Consistent marginals for a spin-½ chain with XZ and X terms

Each site n ∈ ℤ has a spin ½, with Pauli matrices Xₙ, Yₙ, Zₙ, and

H = Σₙ [XₙZₙ₊₁ − 1.5 Xₙ].

Bound the ground-state energy per site, e, by requiring a cluster's density matrix to look translation invariant.

Gaps and percentages come from the printed, rounded numbers, unless stated otherwise.

On sites 1, 2, 3, sharing each term equally among its copies gives

K = (1/2) (X₁Z₂ + X₂Z₃) − (1/2) (X₁ + X₂ + X₃),

whose translates add up to H. The lowest of the 8 levels of K is −(2 + √3)/2 ≈ −1.86603. So e ≥ −1.8661 (bounds are verified and rounded outwards). Averaged over translations, the true state has the same reduced density matrix (marginal) on sites 1, 2 and on 2, 3, and minimizing ⟨K⟩ under that condition raises the bound to −1.7673. To see what matters, each row below requires one more operator to have the same mean on all its copies in the cluster. Each was picked for its gain and simplicity, from up to 13 tried at that step.

operator | copies' means in the previous optimal density matrix | e ≥ | part of the full gain so far
Xₙ | 1.00, 0.79, 0.79 | −1.7808 | 86%
Zₙ | 0.00, −0.42, −0.49 | −1.7673 | 100%

The multipliers of these conditions add terms that cancel between translates. Rounded, they give the certificate

K′ = 0.5 X₁Z₂ + 0.5 X₂Z₃ + 0.1 X₁ − 1.5 X₂ − 0.1 X₃ + 0.4 Z₂ − 0.4 Z₃.

The lowest of the 8 levels of K′ is −1.7710. So e ≥ −1.7710. The last row's −1.7673 uses the multipliers before rounding, in a separate certificate.

On sites 1…4, equal shares give −1.83407, and equal marginals on 1, 2, 3 and on 2, 3, 4 give −1.76530.

operator | copies' means in the previous optimal density matrix | e ≥ | part of the full gain so far | lost if only this row is dropped (from unrounded values)
Xₙ | 1.00, 0.79, 0.86, 0.79 | −1.77521 | 86% | 13%
Zₙ | 0.00, −0.41, −0.46, −0.47 | −1.76935 | 94% | 13%
XₙZₙ₊₁ | −0.470, −0.426, −0.470 | −1.76579 | 99% | 5%

Rounded, the multipliers of these conditions give

K″ = 0.23 X₁Z₂ + 0.49 X₂Z₃ + 0.28 X₃Z₄ + 0.05 X₁ − 0.67 X₂ − 0.87 X₃ − 0.01 X₄ + 0.2 Z₂ + 0.03 Z₃ − 0.23 Z₄.

The lowest of the 16 levels of K″ is −1.768614. So e ≥ −1.76862. The last row's −1.76579 uses the multipliers before rounding, and the full −1.76530 uses all the conditions, in separate certificates.

Matrix-product states of bond dimension χ give e ≤ −1.765113 (χ = 2) and −1.765119 (χ = 4 to 32). The best product state found has −1.742497, so the correlation energy is about 0.022622. The table's three lower bounds impose no condition, equal means for the terms of H, and equal marginals. The gap from the third to −1.765119 is given relative to the correlation energy.

cluster | states | no condition | terms of H | marginals | gap | time
1, 2 | 4 | −2 | −1.803 | −1.803 | 167% | 0.02 s
1, 2, 3 | 8 | −1.8661 | −1.7808 | −1.7673 | 9.6% | 0.02 s
1…4 | 16 | −1.83407 | −1.7745 | −1.76530 | 0.80% | 0.02 s
1…5 | 32 | −1.817 | −1.7715 | −1.765124 | 0.022% | 0.04 s
1…6 | 64 | −1.807 | −1.7698 | −1.765123 | 0.018% | 0.1 s

Hence −1.765123 ≤ e ≤ −1.765119. The lower bound comes from the marginals on sites 1…6, by a separate certificate that is not printed. On sites 1…6, operators outside H close 99.9% of the gap left at −1.7698.

uncertified mean | optimum on 3 spins | on 6 | trial state
XₙZₙ₊₁ | −0.450 | −0.442 | −0.442
Xₙ | 0.878 | 0.882 | 0.882
Zₙ | −0.443 | −0.440 | −0.440

The optimum has entropy under 0.01 bits on sites 1, 2, 3 but 0.07 on 1, 2, a drop that no translation-invariant state can have. On 1…6 the drop is 0.060 bits.

With coefficient g on O = Xₙ, equal marginals within sites 1…6 and freshly optimized trial states with χ ≤ 16 give:

g | e ≥ | e ≤ | product state | gap | ⟨O⟩ at the optimum | in the trial state
−0.375 | −0.85996 | −0.85896 | −0.78068 | 1.3% | 0.682 | 0.689
−0.75 | −1.13638 | −1.13626 | −1.08578 | 0.24% | 0.781 | 0.782
−1.5 | −1.765123 | −1.765119 | −1.742497 | 0.018% | 0.882 | 0.882
−2.25 | −2.446826 | −2.446825 | −2.435704 | 0.0090% | 0.930 | 0.930
−3 | −3.154809 | −3.154808 | −3.148801 | 0.017% | 0.955 | 0.955